Certified bond orders and spin correlations of a C₁₂H₁₂ non-Kekulé diradical with one square in the Hubbard model

The molecule is C₁₂H₁₂, with the SMILES [CH2]C(=C)C1=C(C([CH2])=C)C(C=C)=C1. Its 12 carbons, numbered in that order, have one π orbital each, and the 12 bonds are 1–2–3, 4–5–6–7, 9–10–11, 2–4, 4–12, 5–9, 6–8 and 9–12. The Hamiltonian is H = −t Σ hᵢⱼ + U Σ nᵢ↑nᵢ↓, where hᵢⱼ = Σσ (c†ᵢσ cⱼσ + h.c.) hops along a bond. Here t = 1 and U = 6, so energies are in units of t.

Consider the lowest state of this finite lattice model with 12 π electrons and total spin S = Sᶻ = 0, or the equal mixture if there are several. We bound its expectation values of 12 local operators X, such as h₁₀,₁₁, n₇↑n₇↓ and S₁₀·S₁₁. A bond's order is ⟨hᵢⱼ⟩/2.

Bounds are rounded outwards (lower ones down, upper ones up, after a tiny safety margin that can shift even round values). Ratios and percentages come from the printed numbers.

The Hückel levels are ±2.453, ±1.666, ±1.515, ±0.956 and 0 (four times), so 12 free electrons leave an open shell, with four in the four orbitals at 0. A Lanczos vector of spin 0 over 853,776 determinants shows that the lowest singlet has ⟨H⟩ ≤ −4.7402, against −3.8135 for the best determinant found, a correlation energy of 0.9267. So that singlet's ⟨X⟩ lies between the least and greatest values over all moments that obey its ceiling on ⟨H⟩, make ⟨A†B⟩ a positive semidefinite matrix, and have ⟨A†Z⟩ = 0 for Z = Σnᵢ − 12 and the total Sᶻ and S⁺. They are also invariant under spin rotations, particle–hole conjugation and the four permutations of the atoms that preserve H. A and B run over 1, cᵢσ, nᵢ, nᵢ↑nᵢ↓, cᵢ↑cᵢ↓ and the spins Sᵢ and the families below, together with adjoints, spin-rotated images and i ↔ j.

level | added | moments | ⟨H⟩ ≥ | room under the ceiling | room/correlation energy | seconds for all X
1 | nᵢ↓cᵢ↑ on the 12 atoms | 290 | −6.0547 | 1.3145 | 142% | 2.4
2 | Sᶻᵢcⱼ↑ + S⁻ᵢcⱼ↓ on the 12 bonds | 533 | −5.2261 | 0.4859 | 52% | 4.2
3 | Sᶻᵢcₖ↑ + S⁻ᵢcₖ↓ on the 15 pairs i, k two bonds apart; Sᵢ×Sⱼ on the 12 bonds; nᵢcⱼ↑ on the 12 bonds | 1602 | −4.9038 | 0.1636 | 18% | 58
4 | stationarity conditions, ⟨[H, A†B]⟩ = 0, true of any eigenstate, for A and B of the form cᵢ↑ or nᵢ↓cᵢ↑ | 1667 | −4.9027 | 0.1625 | 18% | 70

Each end of each interval on ⟨X⟩ has its own verified certificate.

X | level 1 | level 2 | level 3 | level 4 | symmetry-averaged trial state
h₁₂ | [−0.15, 1.41] | [0.21, 1.24] | [0.434, 1.059] | [0.528, 0.956] | 0.785
h₂₄ | [−0.66, 1.78] | [−0.16, 1.45] | [0.140, 1.143] | [0.182, 1.105] | 0.560
h₄₅ | [−0.74, 1.80] | [−0.24, 1.50] | [0.111, 1.198] | [0.160, 1.170] | 0.639
h₄,₁₂ | [−0.74, 1.86] | [−0.22, 1.56] | [0.150, 1.252] | [0.205, 1.208] | 0.678
h₅₆ | [−0.66, 1.79] | [−0.16, 1.47] | [0.187, 1.183] | [0.229, 1.147] | 0.572
h₁₀,₁₁ | [−0.62, 1.96] | [0.00, 1.72] | [0.404, 1.469] | [0.523, 1.227] | 1.011
h₁₀,₁₁ − h₂₄ | [−1.72, 2.08] | [−0.93, 1.48] | [−0.412, 1.049] | [−0.263, 0.930] | 0.451
n₆↑n₆↓ | [0.00, 0.34] | [0.012, 0.185] | [0.033, 0.135] | [0.050, 0.127] | 0.075
n₇↑n₇↓ | [−0.001, 0.155] | [0.002, 0.097] | [0.009, 0.067] | [0.018, 0.061] | 0.032
S₂·S₄ | [−0.75, 0.75] | [−0.65, 0.22] | [−0.508, 0.086] | [−0.507, 0.084] | −0.198
S₇·S₈ | [−0.76, 0.76] | [−0.73, 0.75] | [−0.412, 0.241] | [−0.408, 0.233] | 0.219
S₁₀·S₁₁ | [−0.76, 0.76] | [−0.74, 0.22] | [−0.708, −0.178] | [−0.677, −0.179] | −0.587

No level proves that bond 10–11 has a higher order than 2–4 or that the spins on atoms 7 and 8 are ferromagnetically correlated, as in the trial state. Subtracting level 4's intervals of h₁₀,₁₁ and h₂₄ would give [−0.582, 1.045], 1.36 times as wide as bounding the difference itself. Stationarity narrows the intervals by 1% for S₂·S₄ up to 34% for h₁₀,₁₁.

A worse trial state raises the ceiling. At level 3 the interval for h₂₄ then grows like this:

ceiling raised by | room | interval | width/√room
0 | 0.1636 | [0.140, 1.143] | 2.5
0.2 | 0.3636 | [−0.074, 1.373] | 2.4
0.5 | 0.6636 | [−0.295, 1.588] | 2.3
2 | 2.1636 | [−1.033, 1.973] | 2.0

From the first row to the third, the width goes as the room to the power 0.45, near the ½ expected if the least energy at fixed ⟨X⟩ is quadratic in ⟨X⟩.